Order of two Bloch levels at M in a hexagonal lattice with space group P6₃mc

A particle in the infinite continuum has H = −∇² + V, with

V = −C₁ − 1.5 C₂
C₁ = [sin x − sin y − sin(x − y)] sin z
C₂ = [sin 2x − sin 2y − sin(2x − 2y)] cos z

The coordinates are the phases bᵢ·r of the cell's reciprocal basis, so ∇² = ∂x² + ∂x∂y + ∂y² + 1.5∂z², with energies in units of ħ²b₁²/2m. Reciprocal vectors G = (h, j, l) have integer entries, and |G|² = h² + hj + j² + 1.5l².

At Bloch vector k = (1/2, 0, 0), sector A is even under (x, y, z) → (−x, −x + y, z + π) and (x, x − y, z). Sector B is odd under (−x, −x + y, z + π) and (−x, −y, z + π). Bound their lowest levels, E_A and E_B, and Δ = E_B − E_A.

Bounds are rounded outwards (lower ones down, upper ones up), and each term in a sum's upper bound is rounded up. Percentages, and bounds on Δ for this V, come from the printed numbers.

Term by term V ≥ −(1×3 + 1.5×3) = −7.5, and subdividing the cell proves V ≥ v = −4.69.

Sector A has symmetrized waves of kinetic energy 0.25, 0.75, 1.75, …, of which eight are needed.

function | kinetic energy t | mean square
f₁ = cos(x/2) | 0.25 | 1/2
f₂ = sin(x/2) sin z | 1.75 | 1/4
f₃ = sin(3x/2 − y) sin z + sin(x/2 + y) sin z | 3.25 | 1/2
f₄ = sin(3x/2) sin z | 3.75 | 1/4
f₅ = sin(3x/2) cos z | 3.75 | 1/4
f₆ = sin(3x/2 − 2y) cos z − sin(x/2 − 2y) cos z | 4.75 | 1/2
f₇ = sin(5x/2 − 2y) cos z + sin(x/2 + 2y) cos z | 6.75 | 1/2
f₈ = sin(5x/2) cos z | 7.75 | 1/4

C₁f₁ = (1/2) f₂ − (1/2) f₃ + (1/2) f₄
C₂f₁ = (1/2) f₅ − (1/2) f₆ − (1/2) f₇ + (1/2) f₈
Vf₁ = −0.5 f₂ + 0.5 f₃ − 0.5 f₄ − 0.75 f₅ + 0.75 f₆ + 0.75 f₇ − 0.75 f₈

So f₁ has energy θ = 0.25, and squared couplings (after normalization) w₂ = 0.5²/2 = 0.125, w₃ = 0.5² = 0.25, w₄ = 0.5²/2 = 0.125, w₅ = 0.75²/2 = 0.28125, w₆ = 0.75² = 0.5625, w₇ = 0.75² = 0.5625 and w₈ = 0.75²/2 = 0.28125. Orthogonal to f₁, H ≥ t + v ≥ 0.75 − 4.69 = −3.94. By the Schur complement, any E below −3.94 with Σ w/(t + v − E) ≤ θ − E is a lower bound. At E = −3.95 the sum is 0.125/1.01 + 0.25/2.51 + 0.40625/3.01 + 0.5625/4.01 + 0.5625/6.01 + 0.28125/7.01 ≤ 0.124 + 0.100 + 0.135 + 0.141 + 0.094 + 0.041 = 0.635, and θ − E = 4.2, so E_A ≥ −3.95. Temple's inequality gives nothing from f₁, since −3.94, the bound on the sector's second level, doesn't exceed θ. V averages 0 in f₆, so f₁ + u f₆ has energy (0.25 + 1.5 u + 4.75 u²)/(1 + u²), and u = −0.16 gives E_A ≤ 0.13.

Sector B starts at t = 0.25, 1.75, 1.75, …, of which nine are needed.

function | t | mean square
g₁ = sin(x/2) | 0.25 | 1/2
g₂ = cos(x/2) sin z | 1.75 | 1/4
g₃ = cos(x/2 − y) sin z | 2.25 | 1/4
g₄ = cos(3x/2 − y) sin z + cos(x/2 + y) sin z | 3.25 | 1/2
g₅ = cos(3x/2) cos z | 3.75 | 1/4
g₆ = cos(3x/2) sin z | 3.75 | 1/4
g₇ = cos(3x/2 − 2y) cos z + cos(x/2 − 2y) cos z | 4.75 | 1/2
g₈ = cos(5x/2 − 2y) cos z + cos(x/2 + 2y) cos z | 6.75 | 1/2
g₉ = cos(5x/2) cos z | 7.75 | 1/4

C₁g₁ = (1/2) g₂ − g₃ + (1/2) g₄ − (1/2) g₆
C₂g₁ = (1/2) g₅ − (1/2) g₇ + (1/2) g₈ − (1/2) g₉
Vg₁ = −0.5 g₂ + g₃ − 0.5 g₄ − 0.75 g₅ + 0.5 g₆ + 0.75 g₇ − 0.75 g₈ + 0.75 g₉

Here θ = 0.25, and w₂ = 0.5²/2 = 0.125, w₃ = 1²/2 = 0.5, w₄ = 0.5² = 0.25, w₅ = 0.75²/2 = 0.28125, w₆ = 0.5²/2 = 0.125, w₇ = 0.75² = 0.5625, w₈ = 0.75² = 0.5625 and w₉ = 0.75²/2 = 0.28125. E must stay below 1.75 − 4.69 = −2.94. At E = −3.02 the sum is 0.125/0.08 + 0.5/0.58 + 0.25/1.58 + 0.40625/2.08 + 0.5625/3.08 + 0.5625/5.08 + 0.28125/6.08 ≤ 1.563 + 0.863 + 0.159 + 0.196 + 0.183 + 0.111 + 0.047 = 3.122, and θ − E = 3.27, so E_B ≥ −3.02. Temple fails, as −2.94 ≤ θ. V averages 0 in g₃, so g₁ + u g₃ has energy (0.25 + u + 1.125 u²)/(1 + 0.5 u²), and u = −0.45 gives E_B ≤ 0.03.

So far −3.15 ≤ Δ ≤ 3.98, which leaves the order open. Now let P project on a sector's n functions of least kinetic energy, listed above or not. Ritz's upper bound ignores the rest. Schur's lower bound keeps the couplings to them, but lowers V to −4.69 among them. Aronszajn's lowers W = V + 4.69 ≥ 0 to WP(PWP)⁻¹PW, and also bounds the second level, which Temple's inequality needs.

sector | n | Ritz (upper) | Schur | Aronszajn | Temple | (upper − best lower)/splitting | time
A | 1 | 0.25 | −3.95 | −3.95 | no bound | 4947% | 3 ms
A | 5 | 0.09 | −2.56 | −2.46 | no bound | 3003% | 3 ms
A | 11 | −0.16 | −1.04 | −0.89 | no bound | 860% | 4 ms
A | 25 | −0.35 | −0.52 | −0.51 | −3.17 | 188% | 8 ms
A | 63 | −0.4375 | −0.4461 | −0.4457 | −0.6910 | 9.7% | 13 ms
A | 141 | −0.44373 | −0.44391 | −0.44391 | −0.45351 | 0.21% | 41 ms
A | 309 | −0.44388126 | −0.44388184 | −0.44388184 | −0.44393815 | 0.00068% | 0.2 s
B | 1 | 0.25 | −3.02 | −2.96 | no bound | 3781% | 5 ms
B | 4 | 0.17 | −2.80 | −2.54 | no bound | 3192% | 5 ms
B | 10 | −0.15 | −1.58 | −1.35 | no bound | 1413% | 5 ms
B | 23 | −0.44 | −0.62 | −0.59 | −1.35 | 177% | 7 ms
B | 53 | −0.518 | −0.533 | −0.532 | −0.670 | 16% | 12 ms
B | 118 | −0.52844 | −0.52886 | −0.52885 | −0.53669 | 0.48% | 36 ms
B | 262 | −0.5287869 | −0.5287889 | −0.5287889 | −0.5288573 | 0.0024% | 0.2 s

Hence −0.08490764 ≤ Δ ≤ −0.08490506, and B is lower. Among all the levels at this k (uncertified), E_A is band 2 and E_B is band 1.

First-order perturbation theory gives Δ = 0, missing the splitting. Second order gives 0.25 − 0.125/1.5 − 0.25/3 − 0.40625/3.5 − 0.5625/4.5 − 0.5625/6.5 − 0.28125/7.5 ≈ −0.2818 for A, which is provably too high, by about 191% of |Δ|. For B it gives 0.25 − 0.125/1.5 − 0.5/2 − 0.25/3 − 0.40625/3.5 − 0.5625/4.5 − 0.5625/6.5 − 0.28125/7.5 ≈ −0.5318, which is provably too low, by about 3.5% of |Δ|.

With λV in place of V, the two unrounded second-order sums predict Δ ≈ −0.25 λ².

λ | predicted | certified Δ
−1 | −0.250 | [−0.0850, −0.0849]
0.25 | −0.0156 | [−0.0151, −0.0150]
0.5 | −0.0625 | [−0.0526, −0.0525]
1 | −0.250 | [−0.0850, −0.0849]
2 | −1.00 | [−0.0143, −0.0141]
4 | −4.00 | [−0.0029, 0.0023]